A two-dimensional electron and a repulsive charge in a magnetic field, with a flux line: moment bounds

In effective atomic units H = ½(p + A)² + 1/r in the continuum plane, with A_φ = 2r + (1/3)/r and no spin. Enclose E, the lowest level that goes as e^(imφ) with m = −1 and vanishes at the origin.

Bounds are rounded outwards (lower ones down, upper ones up). Gaps and percentages come from the printed numbers.

The radial potential is (2/9)/r² + 1/r − 4/3 + 2r². Without the charge, the lowest radial function is g = r^(2/3) exp(−r²), at 2. Write E = 2 − b. Then b < 0, and g as a trial gives b ≥ −1.46 > −2.

The true radial function ψ is positive, so μⱼ = ∫rʲgψ dr are moments of a positive measure. Testing the equation against rʲg gives (b + 2j)μⱼ₊₁ = −μⱼ + ½j(j + 4/3)μⱼ₋₁. From μ₀ = 1,
  μ₁ = −1/b
  μ₂ = (−μ₁ + (7/6)μ₀)/(b + 2) = (6 + 7b)/[6b(2 + b)]
  μ₃ = (−μ₂ + (10/3)μ₁)/(b + 4) = (−46 − 27b)/[6b(2 + b)(4 + b)]
  μ₄ = (−μ₃ + (13/2)μ₂)/(b + 6) = (404 + 496b + 91b²)/[12b(2 + b)(4 + b)(6 + b)]
  μ₅ = (−μ₄ + (32/3)μ₃)/(b + 8) = (−18876 − 14800b − 2001b²)/[36b(2 + b)(4 + b)(6 + b)(8 + b)]
  μ₆ = (−μ₅ + (95/6)μ₄)/(b + 10) = (344792 + 444940b + 120282b² + 8645b³)/[72b(2 + b)(4 + b)(6 + b)(8 + b)(10 + b)]

So every Hankel determinant of the moments is positive. Each is cleared of positive factors here, and solved within the interval left so far.
  μ₀μ₂ − μ₁²: −12 + 7b² > 0, so b ≤ −1.3093.
  μ₁μ₃ − μ₂²: 408 + 228b − 118b² − 49b³ > 0, so b ≥ −1.3706.
  3×3, from μ₀ to μ₄: −5472 + 11088b + 23088b² + 3768b³ − 7766b⁴ − 3523b⁵ − 392b⁶ > 0, so b ≤ −1.3519.
  3×3, from μ₁ to μ₅: 12769344 + 22849920b + 10824720b² − 3654240b³ − 5352916b⁴ − 1977080b⁵ − 307885b⁶ − 17346b⁷ > 0, so b ≥ −1.3543.
  4×4, from μ₀ to μ₆: 88396710912 + 228798231552b + 147388453632b² − 102746838528b³ − 179818388352b⁴ − 70900200576b⁵ + 15942395872b⁶ + 24707128064b⁷ + 10104451892b⁸ + 2191149044b⁹ + 271099103b¹⁰ + 18029438b¹¹ + 499408b¹² > 0, so b ≤ −1.3534.

To illustrate, take b a little off the final result. At b = −1.37, μ₁ to μ₅ are 0.729927, 0.693238, 0.661541, 0.830346 and 0.939078, and the matrix from μ₁ has pivots 0.730, 0.00315 and −13. At b = −1.34, μ₁ to μ₄ are 0.746269, 0.636967, 0.695713 and 0.739178, and the matrix from μ₀ has pivots 1.00, 0.0800 and −0.27. So both are excluded.

Exact root isolation continues this, with abs(b) taken at the last upper bound:
last moment | degree in b | b ≥ | b ≤ | gap/abs(b) | seconds
μ₂ | 2 | −1.46 | −1.30 | 0.12 | <0.001
μ₃ | 3 | −1.371 | −1.309 | 0.046 | <0.001
μ₄ | 6 | −1.371 | −1.351 | 0.015 | 0.002
μ₅ | 7 | −1.3543 | −1.3519 | 0.0018 | 0.003
μ₆ | 12 | −1.35422 | −1.35341 | 6.0e-4 | 0.006
μ₇ | 14 | −1.35354 | −1.35341 | 9.6e-5 | 0.008
μ₈ | 20 | −1.353540 | −1.353495 | 3.3e-5 | 0.01
μ₉ | 22 | −1.3535034 | −1.3534954 | 5.9e-6 | 0.02
μ₁₀ | 30 | −1.3535034 | −1.3535006 | 2.1e-6 | 0.04
μ₁₁ | 33 | −1.35350119 | −1.35350066 | 3.9e-7 | 0.05
So 3.35350066 ≤ E ≤ 3.35350119. First-order theory gives b ≈ −√2·Γ(7/6)/Γ(5/3) ≈ −1.4533, which overstates the repulsion by 7.4%.